A particle in a convex octagon

The vertices are A(3, 0), B(6, 1), C(9, 3), D(9, 6), E(5, 9), F(2, 6), G(1, 4) and H(0, 1). Bound the lowest eigenvalue λ of the continuum −∇² with hard walls.

Bounds are rounded outwards (lower ones down, upper ones up), and mean energies are rounded up. Gaps and errors come from the printed bounds.

Each side has a linear function d that vanishes on it, and a point's distance from it is d/|∇d|.

side | function | length | value at (5, 4) | length/distance
AB | d₁ = 3y + 3 − x | √10 | 10 | 1
BC | d₂ = 3y + 9 − 2x | √13 | 11 | 13/11
CD | d₃ = 9 − x | 3 | 4 | 3/4
DE | d₄ = 51 − 3x − 4y | 5 | 20 | 5/4
EF | d₅ = x + 4 − y | 3√2 | 5 | 6/5
FG | d₆ = 2x + 2 − y | √5 | 8 | 5/8
GH | d₇ = 3x + 1 − y | √10 | 12 | 5/6
HA | d₈ = x + 3y − 3 | √10 | 14 | 5/7

The area is S = 51, the perimeter P = 27.571, and the last column adds up to Q = 7.5544. As 7d₂ + d₄ + 17d₅ = 182, the inradius is R ≤ 182/(7√13 + 5 + 17√2) ≤ 3.353. With j = 2.4048255… the first zero of J₀, the classical inequalities for convex regions give:

name | inequality | bound
Hersch | λ ≥ (π/2R)² | 0.2194
Makai | λ ≥ (πP/4S)² | 0.1802
Faber–Krahn | λ ≥ πj²/S | 0.3562
Pólya–Szegő | λ ≤ j²Q/2S | 0.4284
Pólya | λ ≤ (πP/2S)² | 0.7212

Next, |∇ψ|² = (1/2)(∂xψ − ∂yψ)² + (1/2)(∂xψ + ∂yψ)². The longest chords in these directions are 5×(1, −1) (between C and (4, 8)) and (47/7)×(1, 1) (between H and (47/7, 54/7)). On a chord t×v, the squared derivative along v costs at least π²/t², so λ ≥ π²(1/50 + 49/4418) ≥ 0.3068.

Barta's bound is the infimum of −∇²φ/φ for a positive φ. With φ = d₁^0.1 d₂^0.9 d₃^0.2 d₄^0.9 d₅^0.6 d₆^0.1 d₇^0.5 d₈^0.6 that ratio is

0.9/d₁² + 1.17/d₂² + 0.16/d₃² + 2.25/d₄² + 0.48/d₅² + 0.45/d₆² + 2.5/d₇² + 2.4/d₈² − 1.98/(d₁d₂) − 0.04/(d₁d₃) + 1.62/(d₁d₄) + 0.48/(d₁d₅) + 0.1/(d₁d₆) + 0.6/(d₁d₇) − 0.96/(d₁d₈) − 0.72/(d₂d₃) + 9.72/(d₂d₄) + 5.4/(d₂d₅) + 1.26/(d₂d₆) + 8.1/(d₂d₇) − 7.56/(d₂d₈) − 1.08/(d₃d₄) + 0.24/(d₃d₅) + 0.08/(d₃d₆) + 0.6/(d₃d₇) + 0.24/(d₃d₈) − 1.08/(d₄d₅) + 0.36/(d₄d₆) + 4.5/(d₄d₇) + 16.2/(d₄d₈) − 0.36/(d₅d₆) − 2.4/(d₅d₇) + 1.44/(d₅d₈) − 0.7/(d₆d₇) + 0.12/(d₆d₈).

Exact Bernstein coefficients on 16 triangles show it to be at least 0.291. At (5.1, 4.1), where d = (10.2, 11.1, 3.9, 19.3, 5, 8.1, 12.2, 14.4), it is 0.2919. This bound is below Faber–Krahn's.

Crouzeix–Raviart elements prove λ₂ ≥ 0.824, so Temple's bound is mean − variance/(0.824 − mean). The trial states are d₁d₂d₃d₄d₅d₆d₇d₈ times a polynomial. The mean energy and variance below belong to the polynomial that is best for Temple, and Rayleigh's upper bound has its own.

degree | terms | mean | variance | Temple | Rayleigh | gap/Rayleigh | time
0 | 1 | 0.4770 | 0.1627 | 0.0081 | 0.4770 | 98% | 10 ms
1 | 3 | 0.4787 | 0.16238 | 0.0084 | 0.4605 | 98% | 10 ms
2 | 6 | 0.4707 | 0.14154 | 0.0700 | 0.4232 | 83% | 10 ms
4 | 15 | 0.4810 | 0.1139 | 0.1489 | 0.4047 | 63% | 20 ms
6 | 28 | 0.4937 | 0.09406 | 0.2089 | 0.3974 | 47% | 40 ms
8 | 45 | 0.5016 | 0.08232 | 0.2462 | 0.3942 | 38% | 60 ms

Lehmann–Goerisch with 1096 quintic finite-element functions gives 0.3907935 ≤ λ ≤ 0.3907939. Measured from the latter, Temple's error at degree 8 is about 42 times Rayleigh's. At G, with 171.9°, ψ grows as r^1.05, but these polynomials as r².